Moments of a positive wave function for a sextic potential on the line

(a) A particle on the line has H = −d²/dx² + V with V = x⁶/4 − x⁴/2 − 4x² (ħ²/2m = 1). E₀ is its lowest energy. Enclose E₀ by the method of Handy and Bessis, with no trial state.
(b) As in (a), with V = 4x⁶ − 2x⁴ − 4x².

Bounds are rounded outwards (lower ones down, upper ones up). Gaps and percentages come from the rounded numbers as printed.

(a) The ground state has no node, so work among even states. By symmetry all formulas are written for x > 0.

The lowest eigenfunction ψ is positive, so μₙ = (x²ⁿ e^(x²/4 − x⁴/8), ψ) are moments of a positive measure; set μ₀ = 1. Moving H onto the test function gives Eμₙ = (H(x²ⁿ e^(x²/4 − x⁴/8)), ψ), which fixes each next moment.

Eμ₀ = −μ₀/2 − 11μ₁/4 gives μ₁ = (−4E − 2)/11. Now μ₁ ≥ 0, that is E ≤ −0.5.

Eμ₁ = −2μ₀ − 5μ₁/2 − 3μ₂/4 gives μ₂ = (16E² + 48E − 68)/33. By Cauchy–Schwarz, μ₀μ₂ − μ₁² ≥ 0, that is 16E² + 60E − 95 ≥ 0. Its real zeros are near −4.9496 and 1.20. It is negative on [−4.94, −0.5], so E₀ < −4.94.

Eμ₂ = −12μ₁ − 9μ₂/2 + 5μ₃/4 gives μ₃ = (64E³ + 480E² + 16E − 1512)/165. By Cauchy–Schwarz, μ₁μ₃ − μ₂² ≥ 0, that is −64E⁴ − 432E³ − 116E² + 1584E − 439 ≥ 0. Its real zeros are near −5.5970, −2.90, 0.290 and 1.46. It is negative for E ≤ −5.6, so E₀ > −5.6.

Eμ₃ = −30μ₂ − 13μ₃/2 + 13μ₄/4 gives μ₄ = (256E⁴ + 3584E³ + 22144E² + 23168E − 80112)/2145. By Cauchy–Schwarz, μ₂μ₄ − μ₃² ≥ 0, that is −256E⁶ − 3520E⁵ − 3728E⁴ + 64576E³ + 81944E² − 206836E − 19389 ≥ 0. Its real zeros are near −10.3, −5.43514, −2.90, −0.0907, 1.42 and 3.60. It is negative on [−5.435, −4.94], so E₀ < −5.435.

So −5.600 ≤ E₀ ≤ −5.435, a gap of 3.9% of the zero-point energy (4.26). Numerically (uncertified) E₀ ≈ −5.4968. On the same scale the lower bound misses it by 2.4%, and the upper bounds −0.500, −4.940 and −5.435 by 117%, 13% and 1.5%.

(b) The lowest eigenfunction ψ is positive, so μₙ = (x²ⁿ e^(x²/4 − x⁴/2), ψ) are moments of a positive measure; set μ₀ = 1. Moving H onto the test function gives Eμₙ = (H(x²ⁿ e^(x²/4 − x⁴/2)), ψ), which fixes each next moment.

Eμ₀ = 7μ₁/4 − μ₀/2 gives μ₁ = (4E + 2)/7. Now μ₁ ≥ 0, that is E ≥ −0.5.

Eμ₁ = −2μ₀ − 5μ₁/2 + 39μ₂/4 gives μ₂ = (16E² + 48E + 76)/273. By Cauchy–Schwarz, μ₀μ₂ − μ₁² ≥ 0, that is −64E² − 36E + 47 ≥ 0. Its real zeros are near −1.18 and 0.6207. It is negative for E ≥ 0.63, so E₀ < 0.63.

Eμ₂ = −12μ₁ − 9μ₂/2 + 71μ₃/4 gives μ₃ = (64E³ + 480E² + 8656E + 5112)/19383. By Cauchy–Schwarz, μ₁μ₃ − μ₂² ≥ 0, that is −256E⁴ − 912E³ + 32860E² + 29832E − 355 ≥ 0. Its real zeros are near −12.8, −0.903, 0.0117 and 10.2. It is negative on [−0.5, 0.01], so E₀ > 0.01.

So 0.01 ≤ E₀ ≤ 0.63, a gap of 24% of the zero-point energy (2.61). Numerically (uncertified) E₀ ≈ 0.168. On the same scale the lower bounds −0.50 and 0.01 miss it by 26% and 6.1%, and the upper by 18%.